Temple and Schur bounds for Fe₃ as a sulfide-bridged linear trimer

All 3 sites are Fe²⁺ (s = 2). H = Σ J Sᵢ·Sⱼ over 3 bonds (model values, cm⁻¹):
J = 150 on 1–3
J = 55 on 1–2
J = 50 on 2–3
Bound E(S), the lowest energy of total spin S, and find the ground state's spin.

Bounds are rounded outwards (lower ones down, upper ones up), and the terms of Schur's sum are rounded up. Errors and differences come from the printed numbers.

With S(…) summing spins, H is H₀ = 150 S₁·S₃ + 50 S(1,3)·S₂ plus V = 5 S₁·S₂. If S(1,3) has spin a, H₀ has Kambe's levels ε = 50 a(a+1) + 25 S(S+1) − 1050. Also 5 S₁·S₂ ≥ −5×2×(2 + 1) = −30.

By Weyl, a sector's nth level is at least its nth ε − 30; ρ is this bound for n = 2. Its first Kambe state has ⟨H⟩ = η ≥ E, where each bond of V adds J × projection factors × the dot product of the groups it joins. V's squared elements w to other states follow from 6j symbols, and only nonzero ones are listed. Temple gives E ≥ η − Σw/(ρ − η) if η < ρ. The Schur complement gives E ≥ L if L < ρ and Σ w/(ε − 30 − L) ≤ η − L.

S = 1, 3 multiplets: a = 1 at ε = −900, 2 at −700, 3 at −400.
  η = −900 + 5×(1/2)×(−3) = −907.5, and ρ = −730.
  To a = 2 at −700: w = 5²×63/20 = 78.75
  Temple: E ≥ −907.5 − 78.75/177.5 ≥ −907.944.
  Schur: L = −907.943 works, as 78.75/177.943 ≤ 0.4426 ≤ 0.443.

S = 2, 5 multiplets: a = 0 at ε = −900, 1 at −800, 2 at −600, 3 at −300, …
  η = −900 + 0 = −900, and ρ = −830.
  To a = 1 at −800: w = 5²×12 = 300
  Temple: E ≥ −900 − 300/70 ≥ −904.286.
  Schur: L = −904.052 works, as 300/74.052 ≤ 4.0513 ≤ 4.052.

Diagonalization certifies −907.90319 ≤ E(1) ≤ −907.90318. Errors from that upper end, relative to η − E ≈ −907.5 + 907.90318 = 0.40318, with Schur and Ritz keeping the lowest Kambe states exactly:
  Weyl: ≥ −930 (5481%)
  Temple: ≥ −907.944 (10%)
  1 state: ≥ −907.943 (9.9%), ≤ −907.5 (100%)
  2 states: ≥ −907.90319 (<0.01%), ≤ −907.90301 (0.042%)

For other spins Weyl gives E(0) ≥ −780 from a = 2, E(3) ≥ −680 from a = 1, E(4) ≥ −280 from a = 2, and no less for the rest. So S = 1 is lowest, by between −904.052 + 907.90318 = 3.85118 and −900 + 907.90319 = 7.90319 cm⁻¹.